Electron capture from He⁺ (n = 3) into Na¹⁰⁺ (n = 13)

An electron in ℝ³ has H = −½Δ − 11/r_A − 2/r_B in atomic units, with A and B fixed R apart. In ξ = (r_A+r_B)/R and η = (r_B−r_A)/R, the level 13qδ of NaHe¹²⁺ has axial angular momentum m = 2, no node in ξ and 10 nodes in η, and 14rδ has one more in η (the names are those of the united atom). How close do their energies E come for 50 ≤ R ≤ 70?

Bounds are rounded outwards (lower ones down, upper ones up). Percentages and the tables' bounds on the gap come from the printed numbers.

A's n = 13 parabolic state with n₁ = 0, n₂ = 10 has E ≈ −0.3580 − 2/R − 390/(11R²) − 603.4/R³, and B's n = 3 state with n₂ = 0 has E ≈ −2/9 − 11/R + 99/R³. To order 1/R these uncertified curves meet at 9/(413/3042) = 66.3, and with all their terms at 60.6. Their combinations have 10 + 0 = 10 or 11 nodes in η.

With E = −2p²/R², 2r_Ar_B(H−E) is the sum of X = −∂(ξ²−1)∂ + 4/(ξ²−1) + p²(ξ²−1) − 13Rξ on ξ > 1 and Y = −∂(1−η²)∂ + 4/(1−η²) + p²(1−η²) − 9Rη on |η| < 1. Both levels use X's lowest eigenvalue α, with Y's eleventh or twelfth β. Those never coincide, so 13qδ and 14rδ can't cross. As α + β grows with p and vanishes at a level, the level is above a trial energy exactly when α + β > 0 there. On Laguerre and Legendre series, X and Y are diagonal plus a sum of squares. Dropping the squares beyond a cut gives exact floors under α and β, and zeroing the coefficients beyond it gives ceilings.
At R = 60.16403 and p = 27.073815, 13qδ has α ≤ −665.33556 and β ≤ 665.33550, so α + β ≤ −0.00006, and 14rδ has α ≥ −665.3356 and β ≥ 665.3357, so α + β ≥ 0.0001. In Y, 733.0(1−η²) − 541.5η crests at η = −0.37 with the value 833.0, 167.7 above 13qδ's β ≈ 665.3, so the electron has to tunnel from B to A.

At 60.16403, cuts at N Laguerre and L Legendre terms give:
N | L | 13qδ | 14rδ | apart by at least | time
3 | 39 | [−0.40591, −0.40498] | [−0.40539, −0.40497] | overlap | 60 ms
4 | 39 | [−0.405054, −0.404999] | [−0.405010, −0.404987] | overlap | 40 ms
4 | 42 | [−0.4050094, −0.4049997] | [−0.4050041, −0.4049994] | overlap | 40 ms
5 | 42 | [−0.40500072, −0.40500006] | [−0.40500007, −0.40499978] | overlap | 40 ms
5 | 46 | [−0.405000194, −0.405000120] | [−0.404999936, −0.404999870] | 0.000000184 | 40 ms
6 | 46 | [−0.405000126, −0.405000124] | [−0.404999876, −0.404999874] | 0.000000248 | 40 ms

From 50 to 70 the two trade places. The last column has each one's probability (uncertified) of being on B's side of the crest in Y's potential.
R | 13qδ | 14rδ | gap ≤ | on B
50 | [−0.443, −0.442] | [−0.420, −0.419] | 0.024 | >0.99, <0.01
60.1637 | [−0.40500103, −0.40500102] | [−0.40500035, −0.40500034] | 6.9×10⁻⁷ | 0.97, 0.03
60.1639 | [−0.40500045, −0.40500044] | [−0.40500010, −0.40500009] | 3.6×10⁻⁷ | 0.85, 0.15
60.16403 | [−0.4050001251, −0.4050001250] | [−0.4049998743, −0.4049998742] | 2.51×10⁻⁷ | 0.50, 0.50
60.16415 | [−0.40499993, −0.40499992] | [−0.40499958, −0.40499957] | 3.6×10⁻⁷ | 0.16, 0.84
60.1643 | [−0.40499973, −0.40499972] | [−0.40499915, −0.40499914] | 5.9×10⁻⁷ | 0.05, 0.95
70 | [−0.397, −0.396] | [−0.380, −0.379] | 0.018 | <0.01, >0.99

A table says nothing between its rows, but the product RE falls as R grows, by the virial theorem. So on a stretch [x, y] the gap is at least (y × 14rδ's floor at y − x × 13qδ's ceiling at x)/y. For instance,
on [67.3, 70], (67.3×0.398 − 70×0.38)/70 ≥ 0.00264;
on [65.4, 67.3], (65.4×0.399 − 67.3×0.386)/67.3 ≥ 0.00173;
on [64, 65.4], (64×0.4011 − 65.4×0.3904)/65.4 ≥ 0.00211;
on [60.164033, 60.16405], (60.164033×0.40500011 − 60.16405×0.40499984)/60.16405 ≥ 1.55×10⁻⁷;
on [60.164016, 60.164033], (60.164016×0.40500015 − 60.164033×0.40499987)/60.164033 ≥ 1.65×10⁻⁷;
on [60.163999, 60.164016], (60.163999×0.40500019 − 60.164016×0.40499991)/60.164016 ≥ 1.65×10⁻⁷;
on [50.7, 53.4], (50.7×0.439 − 53.4×0.414)/53.4 ≥ 0.00280;
on [50, 50.7], (50×0.442 − 50.7×0.419)/50.7 ≥ 0.0168.
84 stretches prove a gap of at least 1.50×10⁻⁷, 112 stretches (5.1 s) prove 2.30×10⁻⁷, and 176 stretches (8.4 s) prove 2.47×10⁻⁷. So the least gap is in [2.47×10⁻⁷, 2.51×10⁻⁷], which fixes it to 1.6%; its top end is 0.00011% of He⁺'s n = 3 binding energy.

The slopes of the two series differ by 9/R² − 70.9/R³ − 2107/R⁴ = 0.00200 at R = 60.2. With that, Landau–Zener theory (no bound) gives even odds of capture in one passage at the radial speed π(2.51×10⁻⁷)²/(2 ln 2 × 0.00200) = 7.1×10⁻¹¹.